Ising model on the double hcp lattice: how to share the energy among clusters

The infinite double hcp lattice has sites (0,0,0), (0,0,2) of type A and (0,1,−1), (1,0,1) of type B, repeated with periods (1,1,0), (−1,2,0) and (0,0,4), with metric R² = x² + xy + y² + 2z². Each site has a spin σ = ±1, and H = Σ J σᵢσⱼ, counting each pair once, with couplings labelled by symmetry class.

class | R² | example | pairs per site
1 | 3 | (0,0,0) to (1,0,1), A–B | 3
1′ | 3 | (0,0,0) to (1,1,0), A–A | 3/2
1″ | 3 | (1,0,1) to (0,2,1), B–B | 3/2
2 | 6 | (0,0,0) to (0,2,1), A–B | 3

Bound the ground-state energy per site, E₀, for (J₁, J₁′, J₁″, J₂) = (−4, −2, 4, 1), (10, −8, 9, 1) and (20, 20, 19, 7).

With spatial averages C = ⟨σᵢσⱼ⟩, the energy per site is E = 3J₁C₁ + (3/2)J₁′C₁′ + (3/2)J₁″C₁″ + 3J₂C₂. If a cluster's energy ε averages to E over its symmetry images, then E₀ ≥ min ε. Equal shares divide each coefficient by the number of such terms in the cluster. Optimized shares, from a linear program, move weight between terms that are congruent under the lattice's symmetries. Consistent marginals also allow differences of congruent products that are not in H, which average to zero too. Every bound is checked exactly on all states. The clusters need not be nested, and a site's letter also stands for its value.

sites | cluster | terms in C₁, C₁′, C₁″, C₂ | states up to symmetry
6 | a (0,0,0), b (1,1,0), c (−1,2,0), d (1,0,1), e (−1,1,1), f (0,2,1) | 6, 3, 3, 3 | 20
7 | a (0,1,−1), b (0,0,0), c (1,1,0), d (−1,2,0), e (1,0,1), f (−1,1,1), g (0,2,1) | 9, 3, 3, 3 | 40
9 | a (0,0,0), b (1,1,0), c (−1,2,0), d (1,0,1), e (−1,1,1), f (0,2,1), g (0,0,2), k (1,1,2), l (−1,2,2) | 12, 6, 3, 6 | 74
11 | a (0,1,−1), b (0,0,0), c (1,1,0), d (−1,2,0), e (1,0,1), f (−1,1,1), g (0,2,1), k (0,0,2), l (1,1,2), m (−1,2,2), o (0,1,3) | 18, 6, 3, 6 | 268
13 | a (2,0,−1), b (0,1,−1), c (1,2,−1), d (2,−1,0), e (0,0,0), f (3,0,0), g (1,1,0), k (−1,2,0), l (2,2,0), m (0,3,0), o (1,0,1), p (2,1,1), r (0,2,1) | 18, 12, 6, 12 | 828

The 6-site cluster can be checked by hand. The table below lists its states up to symmetry and a flip of all spins, with their sums of the terms in C₁, C₁′, C₁″, C₂, and their energies.
For (−4, −2, 4, 1), equal shares for (C₁, C₁′, C₁″, C₂) are (−2, −1, 2, 1), which gives ε₁ ≥ −8.
For (10, −8, 9, 1), equal shares are (5, −4, 9/2, 1), which gives ε₂ ≥ −63/2.
For (20, 20, 19, 7), equal shares are (10, 10, 19/2, 7), which gives ε₃ ≥ −65/2.

abcdef | sums of its terms | ε₁ | 2ε₂ | 2ε₃
++++++ | 6, 3, 3, 3 | −6 | 69 | 279
+++++− | 2, 3, −1, 1 | −8 | −11 | 95
++++−− | −2, 3, −1, −1 | −2 | −55 | −13
+++−−− | −6, 3, 3, −3 | 12 | −63 | −45
++−+++ | 2, −1, 3, 1 | 4 | 57 | 91
++−++− | 2, −1, −1, −1 | −6 | 17 | −13
++−+−− | 2, −1, −1, −3 | −8 | 13 | −41
++−−++ | −2, −1, −1, 3 | 6 | −15 | −37
++−−+− | −2, −1, −1, 1 | 4 | −19 | −65
++−−−− | −2, −1, 3, −1 | 10 | 13 | −17

For (−4, −2, 4, 1), take σ = −1 only where x + y + z ≡ 0 mod 2 (8-site cell). Its moments (C₁, C₁′, C₁″, C₂) are (1/3, −1/3, −1/3, −1), so E₀ ≤ −8. The table gives a lowest state of each cluster under equal shares, and its lower bounds. Gaps, in brackets, are relative to the ordering energy (a uniformly random configuration’s energy minus this one’s), 8. Consistent marginals gain nothing over optimized shares on these clusters. An entry “same” repeats the bound to its left.

sites | lowest state | equal | optimized
6 | +++++− | −8 | same
7 | ++++++− | −32/3 (33%) | −8
9 | +++++−+++ | −8 | same
11 | ++++++−++++ | −32/3 (33%) | −8
13 | ++−++++++−++− | −61/6 (27%) | −8

So E₀ = −8. On 7 sites equal shares pick ++++++−, which, averaged over the cluster's symmetries, gives ⟨ab⟩ = 1 but ⟨be⟩ = 1/3, although these are congruent.

For (10, −8, 9, 1), take σ = +1 on type A and σ = −1 on type B. Its moments are (−1, 1, 1, −1), so E₀ ≤ −63/2. Gaps, in brackets, are relative to the ordering energy, 63/2. Consistent marginals gain nothing over optimized shares on these clusters.

sites | lowest state | equal | optimized
6 | +++−−− | −63/2 | same
7 | +−−−++− | −205/6 (8.5%) | −63/2
9 | +++−−−+++ | −63/2 | same
11 | +−−−++−−−−+ | −205/6 (8.5%) | −63/2
13 | +++−−−−−−−+++ | −63/2 | same

So E₀ = −63/2.

For (20, 20, 19, 7), take σ = −1 only where y + 2z ≡ 0, 1 mod 4 (16-site cell). Its moments are (−1/3, −1/3, −1/3, 1/3), so E₀ ≤ −65/2. Gaps, in brackets, are relative to the ordering energy, 65/2. Consistent marginals gain nothing over optimized shares on these clusters.

sites | lowest state | equal | optimized
6 | ++−−+− | −65/2 | same
7 | ++−−++− | −203/6 (4.1%) | −65/2
9 | ++−−+−++− | −65/2 | same
11 | ++−−++−+−−+ | −203/6 (4.1%) | −65/2
13 | ++−−−+−−+++−+ | −227/6 (16%) | −199/6 (2.1%)

So E₀ = −65/2.

The linear programs for the two largest clusters took 0.1 s on 11 sites and 0.3 s on 13 sites.